Lower bounds from smaller clusters, for ⁹Be π⁻ π⁻ π⁻

Four point charges move in continuous three-dimensional space, with H = Σ pᵢ²/2mᵢ + Σᵢ<ⱼ qᵢqⱼ/rᵢⱼ and ħ = 1. Particles 1 to 4 are ⁹Be, π⁻, π⁻, π⁻, with charges +4, −1, −1, −1 and masses 79.43, 1.321, 1.321, 1.321 in muon masses, so that energies are in muonic hartree. Only Coulomb forces act, and nothing decays. E is the bottom of the spectrum, at zero total momentum. No exclusion principle is imposed, as if identical particles were bosons or all had different internal states. Labels such as 12 name groups of particles. Bound E by splitting H.

Bounds are rounded outwards (lower ones down, upper ones up). Gaps, and percentages of them, come from the printed numbers.

If H is split into pieces, E is at least the sum of their ground energies. An attraction −g/r with kinetic energy νk²/2, where the momentum k is conjugate to the separation, has the ground energy −g²/(2ν). An isolated pair has ν = 1/mᵢ + 1/mⱼ:
attracting pairs | g | ν | energy alone
12, 13, 14 | 4 | 1/79.43 + 1/1.321 | −10.40

Drop the repulsions (23, 24, 34) and divide each particle's kinetic energy equally among its attractions. Rounded down, the pairs get ν₁₂ = ν₁₃ = ν₁₄ = 0.7611, so E ≥ −½[3 × 16/0.7611] ≥ −31.534. Tuning the shares was found to gain under 1%.

At zero total momentum p₁ can be eliminated, and any combination Σcₙpₙ with cⱼ − cᵢ = 1 (and c₁ = 0) is conjugate to the separation of i and j. A semidefinite program picks
k₁₂ = p₂ + 0.008p₃ + 0.008p₄, ν₁₂ = 0.769
k₁₃ = 0.008p₂ + p₃ + 0.008p₄, ν₁₃ = 0.769
k₁₄ = 0.008p₂ + 0.008p₃ + p₄, ν₁₄ = 0.769
To three decimals, Σνk² is 0.769p₂² + 0.769p₃² + 0.769p₄² + 0.025p₂·p₃ + 0.025p₂·p₄ + 0.025p₃·p₄, and twice the kinetic energy is 0.77p₂² + 0.77p₃² + 0.77p₄² + 0.025p₂·p₃ + 0.025p₂·p₄ + 0.025p₃·p₄. Unrounded, the latter minus the former is positive semidefinite. So E ≥ −½[3 × 16/0.769] ≥ −31.210.

A triple can also keep part of a repulsion. Each takes a positive part of the kinetic form, which fixes its three ν (rounded here, with their shares of the isolated values; the rest of each is spent in triples that lack that pair). Its energy is at least inf (hφ)/φ for its Hamiltonian h and any φ > 0 (Barta). Here log φ is a polynomial of 255 terms in compactified distances, and Bernstein expansions verify the infimum. With optimized shares:
123 (and likewise 124, 134): potential −2/r₁₂ − 2/r₁₃ + 1/r₂₃, with ν₁₂ = 0.3844 (50%), ν₁₃ = 0.3844 (50%), ν₂₃ = 0.6946 (46%). Its pair 12 alone would have −5.203, and the triple is above −7.5384.
So E ≥ −3 × 7.5384 ≥ −22.616.

From above, 200 correlated Gaussians give E ≤ −22.458, in ball arithmetic. Relative to that energy:
pieces | E ≥ | gap | seconds
pairs, equal shares | −31.534 | 40% | –
pairs, mixed momenta | −31.210 | 39% | 0.04
triples | −22.616 | 0.70% | 30
Thus −22.616 ≤ E ≤ −22.458, from the row for triples. Triples close 98% of the gap that pairs leave.

The rest is uncertified. The triples' own trial energies add up to −22.567, so up to about 31% of their gap comes from bounding them, and the rest from the splitting. With the repulsions dropped, the best triples would give about −31.2. In the Gaussian state the repulsion is 7.68 (23, 24, 34), or 88% of the pairs' gap of 8.752.

The relaxations' optimal ⟨1/r⟩, beside the Gaussian state's:
pairs | coupling | pairs' optimum | triples' optimum | Gaussians
12, 13, 14 | −4 | 5.20 | 4.4 | 4.38
23, 24, 34 | +1 | dropped | 2.5 | 2.56